How low can the energy of CoC₁₀H₁₀ go?

97 nonrelativistic electrons move in the continuum among 21 fixed point nuclei: one of charge 27, ten of charge 6 and ten of charge 1. All Coulomb terms are included. E is the infimum of the ground-state energy, in hartrees, over all positions of the nuclei at which balls around them don't overlap, of radius 1.4 bohr for Co, 1 bohr for C and 0.6 bohr for H. Bound it by hand.

Final and intermediate bounds are rounded outwards (lower ones down, upper ones up) unless marked ≈, with the constant K rounded down. Gaps come from the printed bounds.

1. The united atom. Drop every repulsion, and give a nucleus of charge Z the share Z/97 of the kinetic energy. The Hamiltonian becomes an average of bare atoms of charge 97, whose shells fill as 2, 8, 18, 32, 37:
E ≥ −(9409/2)·(2 + 8/4 + 18/9 + 32/16 + 37/25) ≥ −44599.

2. The nearest nucleus. The potential is linear in each nuclear charge, so at worst each is 0 or 27. By Baxter's inequality the whole potential energy is at least −Σ 55/dᵢ, where dᵢ is electron i's distance from the nearest nucleus. The kinetic energy at density ρ is at least K∫ρ^(5/3) (Lieb–Thirring), with K = 2.23 (Frank, Hundertmark, Jex and Nam), and Kρ^(5/3) − Wρ ≥ −cW₊^(5/2) with c = 0.4(0.6/K)^(3/2). Here c ≤ 0.0559. For W = 55/d − 55/0.1, ∫W₊^(5/2) ≤ 21·(5π²/4)·55^(5/2)·√0.1 ≤ 1838000, so
E ≥ −0.0559·1838000 − 97·55/0.1 ≥ −156095.

3. Neutral balls. By Lieb and Oxford, Σ 1/rᵢⱼ averages at least the Hartree energy D less 1.68∫ρ^(4/3). Since 1.68ρ^(4/3) ≤ 0.2ρ^(5/3) + 0.84²ρ/0.2, that costs 0.84²·97/0.2 ≤ 342.3 and leaves K = 2.03, with c ≤ 0.0643. Replace D by its tangent at a set of spherical clouds, each of which screens one nucleus to W = Z(1 − r/R)²/r within a radius R that fits in its ball. By Newton's theorem the clouds' mutual energy cancels the nuclear repulsion. Each cloud's own energy is 2Z²/(3R), and ∫W^(5/2) = (2048π/693)Z^(5/2)√R.
Co, with R = 0.57: 2·27²/(3·0.57) + 0.0643·(2048π/693)·27^(5/2)·√0.57 ≤ 2560
C, with R = 0.94: 2·6²/(3·0.94) + 0.0643·(2048π/693)·6^(5/2)·√0.94 ≤ 76.58
H, with R = 0.6: 2·1²/(3·0.6) + 0.0643·(2048π/693)·1^(5/2)·√0.6 ≤ 1.574
So E ≥ −2560 − 10·76.58 − 10·1.574 − 342.3 ≥ −3684.

4. Separate atoms as the trial state. For this bound, take the fillings 1s² 2p⁶ 2s² 3d¹⁰ 3s² 3p⁵ and 1s² 2p⁴, which needn't be the atom's own. Average over determinants and drop exchange. By Newton's theorem each pair repels by at most ⟨1/r⟩ of its later member, so each subshell sees a point charge Z* and can be hydrogenic. Within a nodeless one there is a further factor 1 − C(4n, 2n)/16ⁿ, at most 5/8 for 1s, 0.73 for 2p and 0.78 for 3d. Some combination of hydrogenic 2p and 3p is orthogonal to the 2p already chosen, and serves as 3p with energy at most −Z*²/18; likewise for 2s and 3s.
Co 1s²: Z* = 27 − 5/16 = 26.6875, energy −2·26.6875²/2 ≤ −712
Co 2p⁶: Z* = 27 − 2 − 2.5·0.73 = 23.175, energy −6·23.175²/8 ≤ −402
Co 2s²: Z* = 27 − 8 − 0.5 = 18.5, energy −2·18.5²/8 ≤ −85
Co 3d¹⁰: Z* = 27 − 10 − 4.5·0.78 = 13.49, energy −10·13.49²/18 ≤ −101
Co 3s²: Z* = 27 − 20 − 0.5 = 6.5, energy −2·6.5²/18 ≤ −4.6
Co 3p⁵: Z* = 27 − 22 − 2 = 3, energy −5·3²/18 = −2.5
C 1s²: Z* = 6 − 5/16 = 5.6875, energy −2·5.6875²/2 ≤ −32.34
C 2p⁴: Z* = 6 − 2 − 1.5·0.73 = 2.905, energy −4·2.905²/8 ≤ −4.21
A hydrogen atom has −1/2.
Adding the atoms, E ≤ −1307.1 − 10·36.55 − 10·1/2 ≤ −1677.

Result: −3684 ≤ E ≤ −1677. Relative to the trial state's total binding, 1677, the gaps are 2559% (united atom), 9208% (Baxter and Lieb–Thirring) and 120% (neutral balls). Step 1 isn't extensive: for 3 copies of CoC₁₀H₁₀ the united atom gives −(84681/2)·(2 + 8/4 + 18/9 + 32/16 + 50/25 + 72/36 + 98/49 + 11/64) ≈ −600000, below step 2's −468285.